Ising model on the layered tetragonal lattice, with J₁, J₂, J₃, J₅, J₆ and J₇

The infinite layered tetragonal lattice consists of the integer points (x, y, z), with metric R² = 2x² + 2y² + 3z². Each site has a spin σ = ±1, and H = Σ J σᵢσⱼ, counting each pair once, with couplings labelled by symmetry class.

class | R² | example | pairs per site
1 | 2 | (0,0,0) to (1,0,0) | 2
2 | 3 | (0,0,0) to (0,0,1) | 1
3 | 4 | (0,0,0) to (1,1,0) | 2
5 | 7 | (0,0,0) to (1,1,1) | 4
6 | 8 | (0,0,0) to (2,0,0) | 2
7 | 10 | (0,0,0) to (2,1,0) | 4

Bound the ground-state energy per site, E₀, for (J₁, J₂, J₃, J₅, J₆, J₇) = (3, 2, −1, 1, 2, −1), (−12, 2, −3, 5, 7, 12), (−5, 3, 1, 1, 2, 1), (3, −2, 1, −1, 1, −1) and (10, −4, 5, 1, 4, 1).

With spatial averages C = ⟨σᵢσⱼ⟩, the energy per site is E = 2J₁C₁ + J₂C₂ + 2J₃C₃ + 4J₅C₅ + 2J₆C₆ + 4J₇C₇. An inequality that holds in every state of a small cluster can be averaged over all the cluster's symmetry images. That makes it a linear constraint on these moments in any configuration, periodic or not. Below, a, b, c, … are the values on a cluster's sites, in order, and brackets give the classes of their pairs. Each step adds a constraint that the last optimum violates, and minimizes E again. The steps were picked from a wider search, with the final certificate known.

For (3, 2, −1, 1, 2, −1), E = 6C₁ + 2C₂ − 2C₃ + 4C₅ + 4C₆ − 4C₇. Term by term, E ≥ −22 at the moments (C₁, C₂, C₃, C₅, C₆, C₇) = (−1, −1, 1, −1, −1, 1).
On the straight row a (0,0,0), b (1,0,0), c (2,0,0) [ab, bc in class 1; ac in 6], ⟨(a+b+c)²⟩ = 3 + 4C₁ + 2C₆ ≥ 1, as the sum is odd, so L₁ = 1 + 2C₁ + C₆ ≥ 0. It was −2 at the last optimum; now linear programming gives E ≥ −16 at (0, −1, 1, −1, −1, 1).
On the triangle a (0,0,0), b (2,0,0), c (1,2,0) [ab in 6; ac, bc in 7], (a+b−c)² ≥ 1 gives L₂ = 1 + C₆ − 2C₇ ≥ 0. It was −2; now E ≥ −14 at (−1, −1, 1, −1, 1, 1).
On (0,0,0), (1,0,0), (2,1,0) [ab in 1; bc in 3; ac in 7], (a+b−c)² ≥ 1 gives L₃ = 1 + C₁ − C₃ − C₇ ≥ 0. It was −2; now E ≥ −12 at (0, −1, 1, −1, −1, 0).
On (0,0,0), (2,0,0), (1,1,1) [ac, bc in 5; ab in 6], (a+b+c)² ≥ 1 gives L₄ = 1 + 2C₅ + C₆ ≥ 0. It was −2; now E ≥ −10 at (−1, −1, −1, −1, 1, 1).
On (0,0,0), (1,1,0), (0,0,1) [ac in 2; ab in 3; bc in 5], (a+b+c)² ≥ 1 gives L₅ = 1 + C₂ + C₃ + C₅ ≥ 0. It was −2; now E ≥ −26/3 at (−1/3, −1, 1/3, −1/3, −1/3, 1/3).
The certificate is E + 26/3 = (5/3)L₁ + (2/3)L₂ + (8/3)L₃ + (5/3)L₄ + (2/3)L₅ + (4/3)(1 + C₂), in which no term is negative. From above, a search of periodic cells suggests σ = −1 only where 2x − 2y + 3z ≡ 0, 1, 2 mod 6 (6-site cell). Per cell 8 of 12, 6 of 6, 4 of 12, 16 of 24, 8 of 12 and 8 of 24 pairs are antiparallel, which matches the optimum, so E₀ = −26/3.
Relative to the ordering energy (a uniformly random configuration’s energy minus this one’s), 26/3, the gap went 154%, 85%, 62%, 38%, 15%, 0, and dropping one constraint reopens it to 38% (L₁), 15% (L₂), 62% (L₃), 38% (L₄) or 15% (L₅). For general couplings the multipliers are (2J₁ + J₃ − 2J₅ + 2J₆ + 2J₇)/3 on L₁, (J₃ + 2J₆ − J₁ − 2J₅ − 4J₇)/3 on L₂, (2J₁ − 2J₃ + 4J₅ − 4J₆ − 4J₇)/3 on L₃, (4J₅ + 2J₆ + 2J₇ − J₁ − 2J₃)/3 on L₄, (2J₁ + 4J₃ + 4J₅ − 4J₆ − 4J₇)/3 on L₅ and (3J₂ + 4J₆ + 4J₇ − 2J₁ − 4J₃ − 4J₅)/3 on (1 + C₂). Varying J₅ alone, the proof holds for 1/2 ≤ J₅ ≤ 2. Above 2 the structure is beaten by σ = −1 only where x + y + z ≡ 0 mod 2 (2-site cell), with moments (−1, −1, 1, −1, 1, −1).

For (−12, 2, −3, 5, 7, 12), E = −24C₁ + 2C₂ − 6C₃ + 20C₅ + 14C₆ + 48C₇. With L₁ to L₅, E ≥ −94 at (1, −1, 1, 0, −1, −1).
On the sites of L₂, (a+b+c)² ≥ 1 gives L₆ = 1 + C₆ + 2C₇ ≥ 0. It was −2; now E ≥ −86 at (1, −1, 1, −1, 1, −1).
On (0,0,0), (2,0,0), (0,1,0) [ac in 1; ab in 6; bc in 7], (b+c−a)² ≥ 1 gives L₇ = 1 − C₁ − C₆ + C₇ ≥ 0. It was −2; now E ≥ −178/3 at (1, −1, 1, −1/3, −1/3, −1/3).
On the sites of L₃, (a−b+c)² ≥ 1 gives L₈ = 1 − C₁ − C₃ + C₇ ≥ 0. It was −4/3; now E ≥ −50 at (1, −1/3, −1/3, −1/3, −1/3, −1/3).
On the sites of L₁, (a−b+c)² ≥ 1 gives L₉ = 1 − 2C₁ + C₆ ≥ 0. It was −4/3; now E ≥ −47 at (1/2, −1/2, 0, −1/2, 0, −1/2).
On a (0,−1,0), b (0,0,0), c (2,0,0), d (0,1,0), e (1,0,1) [ab, bd in 1; be, ce in a further class 4, with R² = 5; ae, de in 5; ad, bc in 6; ac, cd in 7], ⟨(a−b+c+d+e)²⟩ = 5 − 4C₁ + 4C₅ + 4C₇ ≥ 1, so L₁₀ = 1 − C₁ + C₅ + C₇ ≥ 0. It was −1/2; now E ≥ −118/3 at (1/3, −1, 1/3, −1/3, −1/3, −1/3).
The certificate is E + 118/3 = (4/3)L₄ + 2L₅ + (37/3)L₆ + 8L₈ + (1/3)L₉ + (46/3)L₁₀. Take σ = −1 only where x − y + 3z ≡ 0, 1, 2 mod 6 (6-site cell). Per cell 4 of 12, 6 of 6, 4 of 12, 16 of 24, 8 of 12 and 16 of 24 pairs are antiparallel, which matches the optimum, so E₀ = −118/3.
Relative to the ordering energy, 118/3, the gap went 139%, 119%, 51%, 27%, 19%, 0, and dropping one constraint reopens it to 6.8% (L₄), 63% (L₆), 12% (L₈), 1.7% (L₉) or 19% (L₁₀). Dropping just L₅ costs nothing. As C₂ = −1 + L₅ + L₈ − L₁₀, and C₂ ≥ −1 always, any configuration within ε of E₀ has −1 ≤ C₂ ≤ −1 + (1/2)ε.

For (−5, 3, 1, 1, 2, 1), E = −10C₁ + 3C₂ + 2C₃ + 4C₅ + 4C₆ + 4C₇. With L₁ to L₁₀, E ≥ −10 at (1/2, −1, 0, 0, 0, −1/2).
The certificate is E + 10 = 3L₅ + (3/4)L₆ + (1/2)L₇ + L₈ + (15/4)L₉ + L₁₀. Take σ = −1 only where y + 2z ≡ 0, 1 mod 4 (4-site cell). Per cell 2 of 8, 4 of 4, 4 of 8, 8 of 16, 4 of 8 and 12 of 16 pairs are antiparallel, which matches the optimum, so E₀ = −10.
Relative to the ordering energy, 10, dropping one constraint reopens the gap to 23% (L₅), 10% (L₆), 10% (L₇), 70% (L₉) or 5.0% (L₁₀). Dropping just L₈ costs nothing. The simpler choice of σ = −1 only where z ≡ 0 mod 2 (2-site cell) has moments (1, −1, 1, −1, 1, 1), so the certificate's nonzero term is L₆ = 4, and it lies (3/4)·4 = 3 above the lower bound.

For (3, −2, 1, −1, 1, −1), E = 6C₁ − 2C₂ + 2C₃ − 4C₅ + 2C₆ − 4C₇. With L₁ to L₁₀, E ≥ −16 at (−1, 1, −1, 1, 1, 1).
On the sites of L₅, (a+b−c)² ≥ 1 gives L₁₁ = 1 − C₂ + C₃ − C₅ ≥ 0. It was −2; now E ≥ −12 at (−1, −1, −1, 1, 1, 1).
On the sites of L₇, (a−b+c)² ≥ 1 gives L₁₂ = 1 + C₁ − C₆ − C₇ ≥ 0. It was −2; now E ≥ −9 at (−1/2, 0, 0, 1, 0, 1/2).
On the sites of L₄, (a+b−c)² ≥ 1 gives L₁₃ = 1 − 2C₅ + C₆ ≥ 0. It was −1; now E ≥ −8 at (−1/2, 1/2, 0, 1/2, 0, 1/2).
On the sites of L₁₀, ⟨(a+b−c+d−e)²⟩ = 5 + 4C₁ − 4C₅ − 4C₇ ≥ 1, so L₁₄ = 1 + C₁ − C₅ − C₇ ≥ 0. It was −1/2; now E ≥ −7 at (−1/2, 1, 0, 0, 0, 1/2).
The certificate is E + 7 = (7/4)L₁ + (3/4)L₂ + 2L₁₁ + (1/2)L₁₂ + 2L₁₄. Take σ = −1 only where 2x + y ≡ 0, 1 mod 4 (4-site cell). Per cell 6 of 8, 0 of 4, 4 of 8, 8 of 16, 4 of 8 and 4 of 16 pairs are antiparallel, which matches the optimum, so E₀ = −7.
Relative to the ordering energy, 7, the gap went 129%, 71%, 29%, 14%, 0, and dropping one constraint reopens it to 43% (L₁), 14% (L₂), 33% (L₁₁), 14% (L₁₂) or 14% (L₁₄). For general couplings the multipliers are (3J₁ + 2J₃ + 4J₅ + 2J₆ + 2J₇)/4 on L₁, (2J₃ + 4J₅ + 2J₆ − J₁ − 6J₇)/4 on L₂, −J₂ − 2J₃ on L₃, −J₂ on L₁₁, (J₁ + 2J₃ + 4J₅ − 2J₆ − 2J₇)/2 on L₁₂ and J₂ − 4J₅ on L₁₄. Varying J₇ alone, the proof holds for −9/2 ≤ J₇ ≤ −1/2. Below −9/2 the structure is beaten by σ = +1 everywhere, with moments (1, 1, 1, 1, 1, 1). Above −1/2 it is beaten by σ = −1 only where x + y ≡ 0 mod 2 (2-site cell), with moments (−1, 1, 1, 1, 1, −1).

For (10, −4, 5, 1, 4, 1), E = 20C₁ − 4C₂ + 10C₃ + 4C₅ + 8C₆ + 4C₇. With L₁ to L₁₄, E ≥ −34 at (−1, 1, −1, −1, 1, −1).
On (0,0,0), (1,0,0), (0,1,0) [ab, ac in 1; bc in 3], (a+b+c)² ≥ 1 gives L₁₅ = 1 + 2C₁ + C₃ ≥ 0. It was −2; now E ≥ −58/3 at (−1/3, 1, −1/3, −1/3, −1/3, −1/3).
On the centred square a (0,−1,0), b (−1,0,0), c (0,0,0), d (1,0,0), e (0,1,0) [ac, bc, cd, ce in 1; ab, ad, be, de in 3; ae, bd in 6], ⟨(a+b+c+d+e)²⟩ = 5 + 8C₁ + 8C₃ + 4C₆ ≥ 1, so L₁₆ = 1 + 2C₁ + 2C₃ + C₆ ≥ 0. It was −2/3; now E ≥ −18 at (−1/2, 1, 0, −1/2, 0, −1/2).
On the sites of L₅, (b+c−a)² ≥ 1 gives L₁₇ = 1 − C₂ − C₃ + C₅ ≥ 0. It was −1/2; now E ≥ −16 at (−1/2, 1, 0, 0, 0, −1/2).
On a (0,0,0), b (1,0,0), c (2,0,0), d (0,1,0), e (1,1,0), f (2,1,0), g (1,2,0) [ab, ad, bc, be, cf, de, ef, eg in 1; ae, bd, bf, ce, dg, fg in 3; ac, bg, df in 6; af, ag, cd, cg in 7], ⟨(a+b+c+d+e+f+g)²⟩ = 7 + 16C₁ + 12C₃ + 6C₆ + 8C₇ ≥ 1, so L₁₈ = 3 + 8C₁ + 6C₃ + 3C₆ + 4C₇ ≥ 0. It was −3; now E ≥ −13 at (−1/2, 1, 0, 0, 0, 1/4).
On the sites of L₁₈, ⟨(a+2b+c+d+2e+f+g)²⟩ = 13 + 32C₁ + 20C₃ + 8C₆ + 8C₇ ≥ 1, so L₁₉ = 3 + 8C₁ + 5C₃ + 2C₆ + 2C₇ ≥ 0. It was −1/2; now E ≥ −38/3 at (−1/3, 1, 0, 0, −1/3, 1/6).
The certificate is E + 38/3 = (4/3)L₁ + (10/3)L₁₆ + 4L₁₇ + (2/3)L₁₈ + (2/3)L₁₉. Take σ = −1 only where 2x − y ≡ 0, 1, 3 mod 6 (6-site cell). Per cell 8 of 12, 0 of 6, 6 of 12, 12 of 24, 8 of 12 and 10 of 24 pairs are antiparallel, which matches the optimum, so E₀ = −38/3.
Relative to the ordering energy, 38/3, the gap went 168%, 53%, 42%, 26%, 2.6%, 0, and dropping one constraint reopens it to 4.2% (L₁), 5.3% (L₁₆), 11% (L₁₇), 5.3% (L₁₈) or 2.6% (L₁₉). The simpler choice of σ = −1 only where 2x + y ≡ 0, 1 mod 4 (4-site cell) has moments (−1/2, 1, 0, 0, 0, 1/2), so the certificate's nonzero term is L₁₈ = 1, and it lies (2/3)·1 = 2/3 above the lower bound.

The searches whose results were kept took 0.05 s, with candidate clusters and inequalities already listed.